Sturmian bounds for H₆⁵⁺ as a piece of the simple cubic lattice

Nuclei 1–6, each of charge 1, are fixed at (0,0,0), (0,1,0), (0,1,1), (0,2,0), (1,1,1) and (2,1,1). An electron in ℝ³, at distances r₁, …, r₆ from them, has H = −½Δ − 1/r₁ − … − 1/r₆ in atomic units. We enclose its ground energy E.

Bounds are rounded outwards (lower ones down, upper ones up), and the ratios Mv/v up for E's lower bound and down for its upper one. Gaps and percentages of −E come from the printed bounds.

The point group Cs makes the sites within {1,4} equivalent. The table gives the distances Rᵢⱼ, the potential of the other charges Zⱼ, and ⟨H⟩ (rounded up) in each nucleus's own 1s orbital. Distances, overlaps and matrices are shown rounded, but used unrounded.
site | to 1 | to 2 | to 3 | to 4 | to 5 | to 6 | Σ Zⱼ/Rᵢⱼ | 1s energy
1 | 0 | 1 | 1.41 | 2 | 1.73 | 2.45 | 3.19 | −3.23
2 | 1 | 0 | 1 | 1 | 1.41 | 2.24 | 4.15 | −3.72
3 | 1.41 | 1 | 0 | 1.41 | 1 | 2 | 3.91 | −3.64
5 | 1.73 | 1.41 | 1 | 1.73 | 0 | 1 | 3.86 | −3.62
6 | 2.45 | 2.24 | 2 | 2.45 | 1 | 0 | 2.76 | −2.92
Site 2 gives E ≤ −3.72, and merging all 6 units of charge gives E ≥ −18.

In the inner product of −½Δ + k²/2, k/rᵢ = Σₙ Pᵢₙ/n, where Pᵢₙ projects on the n² Sturmians of shell n about site i (hydrogen orbitals, all with exponent k). So H ≥ −k²/2 exactly when K = Σ ZᵢPᵢₙ/n is at most k (Birman–Schwinger). Past shell N, replacing 1/n by 1/(N+1) raises K and gives a lower bound on E, while replacing it by 0 gives an upper bound. As Σₙ Pᵢₙ = 1, either leaves a finite matrix.

For N = 1, K ≤ 3 + ½Σ ZᵢPᵢ₁, and that sum's nonzero eigenvalues are those of Mᵢⱼ = S(Rᵢⱼ)Zⱼ, with the overlap S(R) = (1+kR)e^(−kR). For a positive v, the top one lies between the least and greatest (Mv)ᵢ/vᵢ (Collatz–Wielandt). At k = 3.7, S(1) = 0.116, S(1.41) = 0.033, S(1.73) = 0.012, S(2) = 0.0051, S(2.24) = 0.0024 and S(2.45) = 0.0012. Here are M, with its columns summed over equivalent sites, and a v:
M | 1,4 | 2 | 3 | 5 | 6 | v | Mv/v
1 | 1.005 | 0.116 | 0.033 | 0.012 | 0.001 | 1 | 1.168
2 | 0.232 | 1 | 0.116 | 0.033 | 0.002 | 1 | 1.385
3 | 0.067 | 0.116 | 1 | 0.116 | 0.005 | 1 | 1.305
5 | 0.024 | 0.033 | 0.116 | 1 | 0.116 | 1 | 1.291
6 | 0.002 | 0.002 | 0.005 | 0.116 | 1 | 1 | 1.127
So K ≤ 3 + 1.385/2 ≤ 3.7, and E ≥ −6.845.
For the upper bound, K ≥ Σ ZᵢPᵢ₁. At k = 2.05, S(1) = 0.393, S(1.41) = 0.215, S(1.73) = 0.131, S(2) = 0.085, S(2.24) = 0.057 and S(2.45) = 0.040. Here are M, with its columns summed over equivalent sites, and a v:
M | 1,4 | 2 | 3 | 5 | 6 | v | Mv/v
1 | 1.085 | 0.393 | 0.215 | 0.131 | 0.040 | 5 | 2.115
2 | 0.785 | 1 | 0.393 | 0.215 | 0.057 | 7 | 2.162
3 | 0.429 | 0.393 | 1 | 0.393 | 0.085 | 7 | 2.072
5 | 0.261 | 0.215 | 0.393 | 1 | 0.393 | 6 | 2.122
6 | 0.079 | 0.057 | 0.085 | 0.393 | 1 | 3 | 2.247
So K reaches 2.072 ≥ 2.05, and E ≤ −2.10125.

More shells, with k tuned, give these bounds in interval arithmetic. Only functions invariant under Cs are needed, as the ground state is positive.
N | functions | tail 6/(N+1) | lower | upper | gap/(−E) | time
1 | 5 | 3 | −6.63 | −2.18 | 97% | 20 ms
2 | 21 | 2 | −4.94 | −3.41 | 33% | 20 ms
3 | 54 | 3/2 | −4.67 | −4.17 | 11% | 30 ms
4 | 110 | 6/5 | −4.61 | −4.46 | 3.3% | 40 ms
6 | 315 | 6/7 | −4.588 | −4.559 | 0.63% | 90 ms
8 | 684 | 2/3 | −4.583 | −4.571 | 0.26% | 0.3 s
11 | 1650 | 1/2 | −4.5803 | −4.5756 | 0.10% | 2.6 s
From N = 6 to 11 the gap falls like N^−3.0. The upper bound passes site 2's −3.72 by N = 3. An uncertified Ritz calculation in 294 Gaussians gives −4.5785.

A cut only misprices the weight beyond it. Here, uncertified, are the N = 11 trial state's weights ⟨Pᵢₙ⟩ in percent, the Gaussians' ⟨1/rᵢ⟩ = −∂E/∂Zᵢ, and the same derivative of the N = 2 lower bound.
site | n=1 | 2 | 3 | 4 | 5 | 6 | n>6 | ⟨1/rᵢ⟩ | at N=2
1 | 11.3 | 31.1 | 38.2 | 15.3 | 1.8 | 0.9 | 1.4 | 0.856 | 1.05
2 | 40.3 | 40.8 | 14.7 | 2.2 | 1.0 | 0.4 | 0.6 | 1.29 | 1.55
3 | 35.1 | 44.7 | 17.1 | 1.2 | 1.0 | 0.3 | 0.6 | 1.24 | 1.43
5 | 24.1 | 36.3 | 29.2 | 7.6 | 1.1 | 0.6 | 1.1 | 1.06 | 1.19
6 | 2.5 | 11.0 | 26.7 | 32.3 | 18.2 | 4.5 | 4.8 | 0.581 | 0.828
So ⟨−½Δ⟩ ≈ −4.578 + 2×0.856 + 1.29 + 1.24 + 1.06 + 0.581 ≈ 1.3. Cutting only some sites from 8 shells to 2 drops the lower bound from −4.583 to −4.736 for {6} (3.3% of −E), −4.676 for {1,4} (2.0%), −4.608 for {5} (0.55%), −4.595 for {2} (0.26%) and −4.593 for {3} (0.22%).

Changing the charge of {6}, at N = 8:
charge | E
0.25 | [−4.1695, −4.1609]
0.5 | [−4.3030, −4.2935]
0.75 | [−4.441, −4.429]
1 | [−4.583, −4.571]
1.25 | [−4.733, −4.720]
1.5 | [−4.895, −4.880]
E is concave in it, with slope −⟨1/r₆⟩. So the chords from 1 to 0.5 and 1.25 prove 0.53 ≤ ⟨1/r₆⟩ ≤ 0.648.